The saturation field of a spin-(½, 3/2) Heisenberg strip with two sites, one triangle and five squares per cell

Each cell n ∈ ℤ has spins aₙ and bₙ of lengths ½ and 3/2 (ħ = 1), and

H = H₀ − h Sᶻ_total, with H₀ = Σₙ [aₙ·aₙ₊₁ + aₙ·bₙ₊₁ + bₙ·aₙ₊₂ + aₙ·aₙ₊₂ + bₙ·bₙ₊₁].

Bracket h_sat, the least h at which the polarized state is a ground state.

Upper bounds are rounded up.

The polarized state has ⟨H₀⟩ = 2 × 1/4 + 2 × 3/4 + 9/4 = 4.25 per cell. A magnon (one spin lowered by a step) of momentum k costs an eigenvalue of h + T, where the Hermitian matrix T has

T_aa = −5 + cos k + cos 2k, T_bb = −4 + 3 cos k, T_ab = 0.5√3 (e^(ik) + e^(−2ik)).

With u = cos k, det(h + T) = h² + 2u²h + 4uh − 10h − 5u² − 17.5u + 22.5. This is h(h − 4) at k = 0 and (h − 7)(h − 5) at k = π. Over all k, the largest root in h occurs at k ≈ 0.716π. Below it a magnon lowers the energy, so h_sat ≥ h₁ ≈ 7.54698.

For each spin let ν = s − Sᶻ and β = S⁺/√(2s). Then, summing the quadratic form over sites, H = const + β†(h + T)β + V, with

V = Σₙ [ν(aₙ)ν(aₙ₊₁) + ν(aₙ)ν(bₙ₊₁) + ν(bₙ)ν(aₙ₊₂) + ν(aₙ)ν(aₙ₊₂) + ν(bₙ)ν(bₙ₊₁) + (h − 4) ν(bₙ)(ν(bₙ) − 1)/3].

Every part is nonnegative at h₁, so h_sat = h₁ exactly.

For comparison, H is the sum of the translates of

K = (1/2) (a₁·a₂ + a₂·a₃) + a₁·b₂ + b₁·a₃ + a₁·a₃ + b₁·b₂ − h[(1/3) (aᶻ₁ + aᶻ₂ + aᶻ₃) + (1/2) (bᶻ₁ + bᶻ₂)],

whose polarized state lies below all its states with 1, 2, 3 and 4 magnons beyond h ≈ 9.8365, 8.236, 6.897 and 5.670 respectively (no larger number needs more than the highest of these), so h_sat ≤ 9.837. Adding to K the best terms that cancel between translates gives 7.54699.

With coupling g on bₙ·bₙ₊₁, the cluster a₁…b₃ confirms each h₁ as h_sat to 0.00001:

g | h₁ | reached at
−1 | 6.4088 | k ≈ 0.598π
0.25 | 6.7077 | k ≈ 0.623π
0.5 | 6.8574 | k ≈ 0.638π
1.5 | 10 | k = π
2 | 13 | k = π
3 | 19 | k = π